16 + 6 + 1 unequal charges on the sphere S² with the long-range repulsion −r

23 classical particles lie on the unit sphere in ℝ³: 16 of kind A with charge q = 1, 6 of kind B with charge q = 2 and 1 of kind C with charge q = 6. A pair at chord distance r has the energy qq′ times −r. Enclose the lowest total energy E₀.

Bounds are rounded outwards (lower ones down, upper ones up). Unless stated otherwise, gaps come from the printed bounds, and shares of the gap are rounded so that they add up.

With t = x·y = 1 − r²/2, two unit charges have f(t) = −(2 − 2t)^(1/2). The zonal polynomials of S² are P₁ = t, P₂ = (3t² − 1)/2, P₃ = (5t³ − 3t)/2, P₄ = (35t⁴ − 30t² + 3)/8, … By the addition theorem, Σ_ij z_i z_j P_k(t_ij) ≥ 0 for any weights z.

First take z = q. Then any h = Σ c_k P_k ≤ f with c₁, c₂, … ≥ 0 gives E₀ ≥ [1156c₀ − 76h(1)]/2, as Σq = 34 and Σq² = 76. That is the Delsarte–Yudin problem for M = 289/19 ≈ 15.211 equal particles. If their low multipoles vanished, a particle's partners would have Σ t^j = M⟨t^j⟩ − 1, with the uniform average ⟨t^j⟩, that is −1, 4.0702, −1, 2.0421, −1, 1.1729, … The best h of degree m touches f at the nodes t of their Gauss or Radau rule, with weights w, and proves 38 Σ w f. The table uses the unrounded t and w.
m | t (w) | f(t) | lower bound
1 | −0.070 (14.21) | −1.463 | −790.1
2 | −1 (3.49), 0.232 (10.72) | −2.000, −1.239 | −770.04
3 | −0.620 (6.85), 0.442 (7.36) | −1.800, −1.057 | −764.21
4 | −1 (1.46), −0.383 (6.86), 0.522 (5.9) | −2.000, −1.663, −0.9774 | −763.02
5 | −0.832 (3.19), −0.208 (5.86), 0.557 (5.16) | −1.914, −1.554, −0.9408 | −762.73

A single h touches f at the same t for all pairs, whatever their charges. Instead give pairs of the kinds a and b their own h_ab = c_ab + Σ G_k[a, b] P_k ≤ f. If the matrices G_k are positive semidefinite, each multipole term T_k = ½ Σ_ij q_i q_j G_k[a_i, a_j] P_k(t_ij) is nonnegative, and E is a constant plus Σ_pairs qq′(f − h_ab) + Σ T_k. A certificate of degree 3, checked in interval arithmetic, is
h_AA = −1.34782 + 0.7753 P₁ + 0.1517 P₂ + 0.0499 P₃
h_AB = −1.3481 + 0.7702 P₁ + 0.146 P₂ + 0.043 P₃
h_AC = −1.35627 + 0.7415 P₁ + 0.1165 P₂ + 0.0207 P₃
h_BB = −1.34885 + 0.7652 P₁ + 0.1406 P₂ + 0.0374 P₃
h_BC = −1.35828 + 0.7366 P₁ + 0.1122 P₂ + 0.0179 P₃
The lone C has no pair of its own, and G_k[C, C] = 0.7092, 0.0896, 0.0086. The G_k pass an exact positivity test, with determinants 9.8×10⁻¹⁰, 8.1×10⁻¹⁰, 3.1×10⁻¹¹. The constant is qq′c_ab for each pair, less ½q² Σ_k G_k[a, a] for each particle:
E₀ ≥ 120 × (−1.34782) + 192 × (−1.3481) + 96 × (−1.35627) + 60 × (−1.34885) + 72 × (−1.35828) − 8 × 0.9769 − 12 × 0.9432 − 18 × 0.8074 = −763.16948.

Semidefinite programs give the best certificates. The middle columns are the dual optimum's nearest shell with at least 0.05 partners, as t (partners), and are uncertified.
degree | A around A | A around B | A around C | B around B | B around C | lower bound | seconds
1 | 0.013 (15) | −0.018 (16) | −0.181 (16) | −0.05 (5) | −0.219 (6) | −789.4 | 0.09
2 | 0.342 (11.99) | 0.301 (12.23) | 0.052 (9.79) | 0.258 (3.21) | 0.001 (6) | −769.22 | 0.1
3 | 0.578 (8.69) | 0.52 (7.13) | 0.139 (9.67) | 0.461 (3.26) | 0.088 (4.03) | −763.16 | 0.2
5 | 0.736 (5.78) | 0.66 (4.42) | 0.259 (3.4) | 0.588 (1.72) | 0.193 (5.49) | −760.955 | 0.3
8 | 0.799 (4.24) | 0.698 (3.19) | 0.313 (1.16) | 0.597 (1.73) | 0.224 (6) | −760.6468 | 0.4
13 | 0.8 (4.46) | 0.707 (2.39) | 0.292 (1.26) | 0.614 (2.05) | 0.223 (6) | −760.6363 | 0.8
22 | 0.8 (4.4) | 0.707 (2.43) | 0.294 (1.23) | 0.613 (2.03) | 0.224 (6) | −760.6355 | 2.1

The best of 800 numerical descents (point group C1) has its nearest pairs in these ranges (up to four in a row).
pairs | t (partners) | energy of all such pairs
A around A | 0.85 to 0.12 (9.75), 0.003 to −0.39 (3.5), −0.47 (0.13), −0.56 to −0.69 (1.13) | −140.3486
A around B | 0.75 to 0.7 (2.33), 0.59 to 0.4 (1.17), 0.29 to −0.22 (5.33), −0.31 to −0.83 (6) | −277.9526
A around C | 0.32 (1), −0.24 (1), −0.32 to −0.5 (7), −0.68 to −0.87 (6) | −166.4903
B around B | 0.63 to 0.59 (1.67), 0.06 (0.33), −0.2 to −0.29 (1.33), −0.69 to −0.73 (0.67) | −86.3195
B around C | 0.24 to 0.22 (6) | −89.4959
So −760.6355 ≤ E₀ ≤ −760.6069. Relative to the correlation energy (the 40.61 saved over random positions), the gap is 5.2% with a single h of degree 5, and with matrices 71% at degree 1, 21% at 2, 6.3% at 3, 0.86% at 5, 0.098% at 8, 0.072% at 13 and 0.070% at 22.

From unrounded values, the last gap comes from f − h on AB pairs (23%), f − h on AA pairs (15%), T₈ (14%), T₇ (9%) and other terms, each no larger (39% in all). In the degree-22 certificate, the top eigenvectors of G₁, G₂, …, times the charges, weight a C 5.65, 4, 1.54, −0.74, −1.8 times as much as an A, against the charge ratio 6.